A copper complex with 10 nuclei, in a field

An electron spin 1/2 has H = 400 Sᶻ + Σ A S·I (model values, MHz) with 4 × ³⁵Cl (I = 3/2, A = 24), 4 × ¹H (I = 1/2, A = 2), 1 × ¹H (I = 1/2, A = −5) and 1 × ⁶³Cu (I = 3/2, A = −30). Bound the lowest energy E at M = Sᶻ + Σ Iᶻ = −13/2, −1/2 and 15/2.

Bounds are rounded outwards (lower ones down, upper ones up), and the pieces' minima and the coefficients in Hψ/ψ are rounded down. Gains and percentages come from the printed bounds.

A star of bonds has no sign problem, so by Perron–Frobenius each group's total spin K is maximal in the lowest state, K = (6, 2, 1/2, 3/2). Give each a piece A S·K + βSᶻ − μm, with m = Sᶻ + Kᶻ. These sum to H − μM if Σβ = 400 + 3μ, and then E ≥ μM + the sum of their minima. Their lower Breit–Rabi levels are −A/4 − μm − ½√(A²(K+½)² + 2Aβm + β²), or AK/2 ± β/2 − μm in the stretched states m = ±(K+½). With μ = 0, β = (379, 21, 0, 0) gives E ≥ −264.860 − 12.666 − 1.250 − 22.500 = −301.276 at every M.

Barta's bound is E ≥ min Hψ/ψ for any ψ > 0, with the off-diagonal elements made negative. View a group as 2K qubits with n up, and take ψ = Π zⁿ. To the diagonal energy, flip-flops add −Σ|A|z(2K − n)/2 with the electron up, and −Σ|A|n/(2z) with it down.

M = −13/2. The basis state Sᶻ = −1/2, Kᶻ = (−2, −2, −1/2, −3/2) gives E ≤ −(400 − 24×2 − 2×2 + 5×1/2 + 30×3/2)/2 = −197.75. With μ = −13 the minima are:
  A = 24, β = 418.7, at m = −5/2: −6 − 32.5 − ½√(156² − 50244 + 418.7²) ≥ −231.763
  A = 2, β = −8.7, at m = −3/2: −0.5 − 19.5 − ½√(5² + 52.2 + 8.7²) ≥ −26.183
  A = −5, β = −15.1, at m = 0: 1.25 − ½√(5² + 15.1²) ≥ −6.704
  A = −30, β = −33.9, at m = −1: 7.5 − 13 − ½√(60² − 2034 + 33.9²) ≥ −31.554
So E ≥ −231.763 − 26.183 − 6.704 − 31.554 + 84.5 = −211.704. With z = (2.245, 0.06118, 0.126, 0.8543), Hψ/ψ is at least:
  electron up, Σn = 3: −212.534 + 38.94n₁ + 1.061n₂ − 2.185n₃ − 2.186n₄, least at (0, 0, 0, 3): −219.092
  electron down, Σn = 4: −149.75 − 17.346n₁ − 17.346n₂ − 17.342n₃ − 2.559n₄, least at (4, 0, 0, 0): −219.134
So E ≥ −219.134 by Barta. Diagonalizing 40 states certifies [−211.6414, −211.6413], with ⟨Kᶻ⟩ ≈ (−2.07, −2.00, −0.50, −1.47).

M = −1/2. The basis state Sᶻ = −1/2, Kᶻ = (4, −2, −1/2, −3/2) gives E ≤ −(400 + 24×4 − 2×2 + 5×1/2 + 30×3/2)/2 = −269.75. With μ = −9.8 the minima are:
  A = 24, β = 415.3, at m = 7/2: −6 + 34.3 − ½√(156² + 69770.4 + 415.3²) ≥ −229.858
  A = 2, β = −5.3, at m = −5/2 (stretched): 2 + 2.65 − 24.5 ≥ −19.850
  A = −5, β = −11.8, at m = 0: 1.25 − ½√(5² + 11.8²) ≥ −5.158
  A = −30, β = −27.6, at m = −1: 7.5 − 9.8 − ½√(60² − 1656 + 27.6²) ≥ −28.309
So E ≥ −229.858 − 19.850 − 5.158 − 28.309 + 4.9 = −278.275. With z = (3.2, 1, 1, 1), Hψ/ψ is at least:
  electron up, Σn = 9: −362.55 + 50.4n₁ + 2n₂, least at (1, 4, 1, 3): −304.15
  electron down, Σn = 10: −149.75 − 15.75n₁ − 2n₂, least at (10, 0, 0, 0): −307.25
So E ≥ −307.25 by Barta. Diagonalizing 80 states certifies [−278.2542, −278.2541], with ⟨Kᶻ⟩ ≈ (3.96, −2.00, −0.50, −1.48).

M = 15/2. The basis state Sᶻ = −1/2, Kᶻ = (6, 2, 1/2, −1/2) gives E ≤ −(400 + 24×6 + 2×2 − 5×1/2 + 30×1/2)/2 = −280.25. With μ = 13 the minima are:
  A = 24, β = 217, at m = 11/2: −6 − 71.5 − ½√(156² + 57288 + 217²) ≥ −256.883
  A = 2, β = 14, at m = 3/2: −0.5 − 19.5 − ½√(5² + 84 + 14²) ≥ −28.733
  A = −5, β = 21, at m = 0: 1.25 − ½√(5² + 21²) ≥ −9.544
  A = −30, β = 187, at m = −1: 7.5 + 13 − ½√(60² + 11220 + 187²) ≥ −91.068
So E ≥ −256.883 − 28.733 − 9.544 − 91.068 + 97.5 = −288.728. With z = (14.05, 179.6, 73.26, 13.04), Hψ/ψ is at least:
  electron up, Σn = 17: −3361.8 + 180.6n₁ + 180.6n₂ + 180.65n₃ + 180.6n₄, least at (12, 4, 0, 1): −291.6
  electron down, Σn = 18: −149.75 − 12.855n₁ − 1.006n₂ + 2.465n₃ + 13.849n₄, least at (12, 4, 1, 1): −291.72
So E ≥ −291.72 by Barta. Diagonalizing 25 states certifies [−284.7740, −284.7739], with ⟨Kᶻ⟩ ≈ (5.98, 2.00, 0.50, −0.49).

Each bound's distance from the upper end of E's enclosure, relative to that end's gain below the basis state. The last two bounds optimize a log ψ that is quadratic in the n's:
M | gain | pieces | Barta | quadratic, lower | quadratic, upper
−13/2 | 13.8913 | 0.45% | 54% | −211.6414 (<0.01%) | −211.6413 (<0.01%)
−1/2 | 8.5041 | 0.25% | 341% | −278.2543 (<0.01%) | −278.2541 (<0.01%)
15/2 | 4.5239 | 87% | 154% | −285.28 (11%) | −284.7727 (0.027%)